Testing six moments of three qubits

X, Y, Z are Pauli matrices. Does any state have these means?
  (a) ⟨X₂Z₃⟩ = 0.4, ⟨Z₁Z₂⟩ = 0, ⟨X₁Y₂Y₃⟩ = 0.2, ⟨X₁Z₂X₃⟩ = −0.8, ⟨Y₁X₂Y₃⟩ = 0, ⟨Z₁X₂Z₃⟩ = 0.4
  (b) ⟨X₂Z₃⟩ = −0.9, ⟨Z₁Z₂⟩ = 0.1, ⟨X₁Y₂Y₃⟩ = 0.7, ⟨X₁Z₂X₃⟩ = −0.8, ⟨Y₁X₂Y₃⟩ = −0.1, ⟨Z₁X₂Z₃⟩ = −0.3
  (c) ⟨X₂Z₃⟩ = 0.5, ⟨Z₁Z₂⟩ = −0.8, ⟨X₁Y₂Y₃⟩ = 0.7, ⟨X₁Z₂X₃⟩ = 0.4, ⟨Y₁X₂Y₃⟩ = −0.5, ⟨Z₁X₂Z₃⟩ = −0.5
  (d) ⟨X₂Z₃⟩ = −0.4, ⟨Z₁Z₂⟩ = −0.2, ⟨X₁Y₂Y₃⟩ = −0.2, ⟨X₁Z₂X₃⟩ = 0.4, ⟨Y₁X₂Y₃⟩ = −0.6, ⟨Z₁X₂Z₃⟩ = −0.8

(a) For A = x₁·X₁X₂ + x₂·Y₁Y₂ + x₃·iY₂X₃ + x₄·iY₁Z₃ + x₅·iZ₂Y₃ with real x, every state has ⟨A†A⟩ = xᵀMx ≥ 0. Here Mᵢⱼ is the real part of ⟨Oᵢ†Oⱼ⟩, for the operators O in A:
  M₁₁ = 1; M₁₂ = −⟨Z₁Z₂⟩; M₁₃ = −⟨X₁Z₂X₃⟩; M₁₄ = −⟨Z₁X₂Z₃⟩; M₁₅ = ⟨X₁Y₂Y₃⟩
  M₂₂ = 1; M₂₃ = 0; M₂₄ = 0; M₂₅ = −⟨Y₁X₂Y₃⟩
  M₃₃ = 1; M₃₄ = 0; M₃₅ = −⟨X₂Z₃⟩
  M₄₄ = 1; M₄₅ = 0
  M₅₅ = 1
With the given numbers, M = [[1, 0, 0.8, −0.4, 0.2], [0, 1, 0, 0, 0], [0.8, 0, 1, 0, −0.4], [−0.4, 0, 0, 1, 0], [0.2, 0, −0.4, 0, 1]]. No principal 2 × 2 minor is negative. Completing squares,
  5xᵀMx = 5x₂² + (1/5)(−2x₁ + 5x₄)² + (1/5)(4x₁ + 5x₃ − 2x₅)² + (1/25)(5x₁ + 13x₅)² − (64/25)x₅².

The squared forms are independent, so a negative coefficient makes xᵀMx negative for some x, and no state has these means. For example, A = 2X₁X₂ − 2iY₂X₃ + iY₁Z₃ − iZ₂Y₃ demands 10 + 8⟨X₁Z₂X₃⟩ − 4⟨Z₁X₂Z₃⟩ − 4⟨X₁Y₂Y₃⟩ − 4⟨X₂Z₃⟩ ≥ 0, but 10 + 8·(−0.8) − 4·0.4 − 4·0.2 − 4·0.4 = −0.4.

(b) With the given numbers, M = [[1, −0.1, 0.8, 0.3, 0.7], [−0.1, 1, 0, 0, 0.1], [0.8, 0, 1, 0, 0.9], [0.3, 0, 0, 1, 0], [0.7, 0.1, 0.9, 0, 1]]. Completing squares,
  10xᵀMx = (1/10)(3x₁ + 10x₄)² + (1/10)(−x₁ + 10x₂ + x₅)² + (1/10)(8x₁ + 10x₃ + 9x₅)² + (1/180)(−x₁ + 18x₅)² + (467/180)x₁².

No square has a negative coefficient, which proves nothing by itself. But the means are those of 3|↑↑↓⟩ + 2|↑↓↓⟩ − 2|↓↑↑⟩ + |↓↑↓⟩ + |↓↓↑⟩ + |↓↓↓⟩ (with Z = 1 on ↑), of squared norm 20.

(c) With the given numbers, M = [[1, 0.8, −0.4, 0.5, 0.7], [0.8, 1, 0, 0, 0.5], [−0.4, 0, 1, 0, −0.5], [0.5, 0, 0, 1, 0], [0.7, 0.5, −0.5, 0, 1]]. Completing squares,
  10xᵀMx = (5/2)(x₁ + 2x₄)² + (1/10)(8x₁ + 10x₂ + 5x₅)² + (1/10)(−4x₁ + 10x₃ − 5x₅)² + (1/5)(x₁ + 5x₅)² − (7/10)x₁².

No state has these means: A = 3X₁X₂ − 2Y₁Y₂ + iY₂X₃ − iY₁Z₃ − iZ₂Y₃ demands 16 + 12⟨Z₁Z₂⟩ − 6⟨X₁Z₂X₃⟩ + 6⟨Z₁X₂Z₃⟩ − 6⟨X₁Y₂Y₃⟩ − 4⟨Y₁X₂Y₃⟩ + 2⟨X₂Z₃⟩ ≥ 0, but 16 + 12·(−0.8) − 6·0.4 + 6·(−0.5) − 6·0.7 − 4·(−0.5) + 2·0.5 = −0.2.

(d) With the given numbers, M = [[1, 0.2, −0.4, 0.8, −0.2], [0.2, 1, 0, 0, 0.6], [−0.4, 0, 1, 0, 0.4], [0.8, 0, 0, 1, 0], [−0.2, 0.6, 0.4, 0, 1]]. Completing squares,
  5xᵀMx = (1/5)(4x₁ + 5x₄)² + (1/5)(x₁ + 5x₂ + 3x₅)² + (1/10)(4x₁ − 5x₃ − 4x₅)² + (5/2)x₃² + (8/5)x₅².

The means pass, and are those of |↑↑↑⟩ − |↑↑↓⟩ − 2|↑↓↑⟩ − |↑↓↓⟩ + |↓↑↑⟩ + |↓↓↑⟩ + |↓↓↓⟩, of squared norm 10.